Hydrogen in a hard sphere with a tetrahedral field

In atomic units and without spin, H = ½p² − 1/r + 3(x²z − y²z) in the continuum ball r < 2, with ψ = 0 at its wall. Enclose E, the lowest level with L_z ≡ 1 mod 2 and even parity in y. Levels are counted within that sector.

Bounds are rounded outwards (lower ones and floors down, upper ones up). Gaps come from the printed numbers.

Split off U = 3(x²z − y²z), which is at least −9.24 in the ball. The rest separates, and local energies bound its first levels:
level | orbital (m) | at least | with U = −9.24
1 | 2p (1) | 1.576 | −7.664
2 | 3d (1) | 3.327 | −5.913
3 | 4f (1) | 5.342 | −3.898
4 | 4f (3) | 5.342 | −3.898
5 | 3p (1) | 6.269 | −2.971
6 | 5g (1) | 7.646 | −1.594
7 | 5g (3) | 7.646 | −1.594
8 | 4d (1) | 9.314 | 0.074
9 | 6h (1) | 10.245 | 1.005
10 | 6h (3) | 10.245 | 1.005
11 | 6h (5) | 10.245 | 1.005
12 | 5f (1) | 12.631 | 3.391

Try f = r(2 − r)Y(1, 1), where Y(ℓ, m) are normalized spherical harmonics with Condon–Shortley signs, taken real and going as cos mφ.
  (x²z − y²z)Y(1, 1) = r³[(2√5/35)Y(2, 1) + (√210/105)Y(4, 3) − (√30/105)Y(4, 1)], and ⟨r³⟩ = 7/3.
With ⟨½p²⟩ = 21/8 and ⟨1/r⟩ = 7/8, E ≤ 2.625 − 0.875 ≤ 1.750, and the variance is 4.873. Temple's bound E ≥ ⟨H⟩ − variance/(ρ − ⟨H⟩) needs a floor ρ under level 2 but above ⟨H⟩, and −5.913 is too low.

To raise it, replace U by sU − 9.24(1 − s), so that every level rises with s. A floor ρ for one level then stays valid at larger s. There, each negative root of (H − ρ)v = μ(H − ρ)²v in a basis gives a floor ρ + 1/μ for one of the levels below (Lehmann). With 308 polynomials, and each s chosen beforehand from their Ritz values:
s | floor used | new floors, from level 1 | seconds, given the matrices
0.2 | 3.391 for level 12 | −5.838, −4.084, −2.073, −2.043, −1.155, 0.250, 0.256, 1.886, 2.848, 2.856, 2.871 | 0.03
0.3 | 2.848 for level 9 | −4.942, −3.183, −1.177, −1.110, −0.270, 1.168, 1.182, 2.766 | 0.03
0.45 | 2.766 for level 8 | −3.619, −1.848, 0.146, 0.294, 1.030, 2.541, 2.571 | 0.03
0.6 | 2.541 for level 6 | −2.323, −0.527, 1.445, 1.703, 2.302 | 0.03
0.65 | 2.302 for level 5 | −1.898, −0.090, 1.873, 2.174 | 0.03
0.85 | 1.873 for level 3 | −0.231, 1.649 | 0.03
With ρ = 1.649 as the floor for level 2, the single function f still gives nothing. Three orthogonal functions, each normalized, do better:
function | row of H | row of H² | coefficient
r(2 − r)Y(1, 1) | 1.750, 1.008, 1.159 | 7.935, 7.275, 14.310 | 10
r²(2 − r)Y(2, 1) | 1.008, 3.750, 0 | 7.275, 28.174, 3.400 | −3
r⁴(2 − r)Y(4, 3) | 1.159, 0, 9.100 | 14.310, 3.400, 146.986 | −1
That mixture has ⟨H⟩ ≈ 134.19/110 ≈ 1.220, ⟨H²⟩ ≈ 491.752/110 ≈ 4.470 and variance 2.98, so −5.8 ≤ E ≤ 1.3.

Lehmann's lower bound is Temple's for the best mixture. Here it and Ritz's upper bound use polynomials in r, x, y and z that vanish at the wall, and Δ ≈ 1.96 is the distance to level 2.
degree | functions | Lehmann from 1.649 | Ritz | gap/Δ | seconds, given the matrices
2 | 1 | no bound | 1.751 | – | 0.002
3 | 3 | −3.6 | 1.3 | 2.5 | 0.003
4 | 7 | −2.0 | 1.3 | 1.7 | 0.003
5 | 13 | −0.6 | 1.1 | 0.87 | 0.003
6 | 22 | 0.61 | 1.00 | 0.20 | 0.003
8 | 50 | 0.908 | 0.984 | 0.039 | 0.004
10 | 95 | 0.9782 | 0.9814 | 0.0016 | 0.007
12 | 161 | 0.98105 | 0.98128 | 1.2e-4 | 0.02
15 | 308 | 0.9812761 | 0.9812775 | 7.1e-7 | 0.05
The first floor, −5.913, is below E itself.

The best function has ⟨x²z − y²z⟩ ≈ −0.423 (f has 0), and its largest weights are 0.7762 on Y(1, 1), 0.1753 on Y(2, 1), 0.0240 on Y(4, 3), 0.0095 on Y(3, 3) and 0.0057 on Y(3, 1) (uncertified).

Scaling the applied field:
factor | steps in s | level 2's floor before | after | lower | upper
0.1 | 1 | 2.403 | 3.322 | 1.57059 | 1.57060
0.3 | 2 | 0.555 | 3.285 | 1.52674 | 1.52675
0.7 | 6 | −3.141 | 3.118 | 1.29627 | 1.29628
1 | 6 | −5.913 | 1.649 | 0.98127 | 0.98128
At factor 1.3 no bound was found.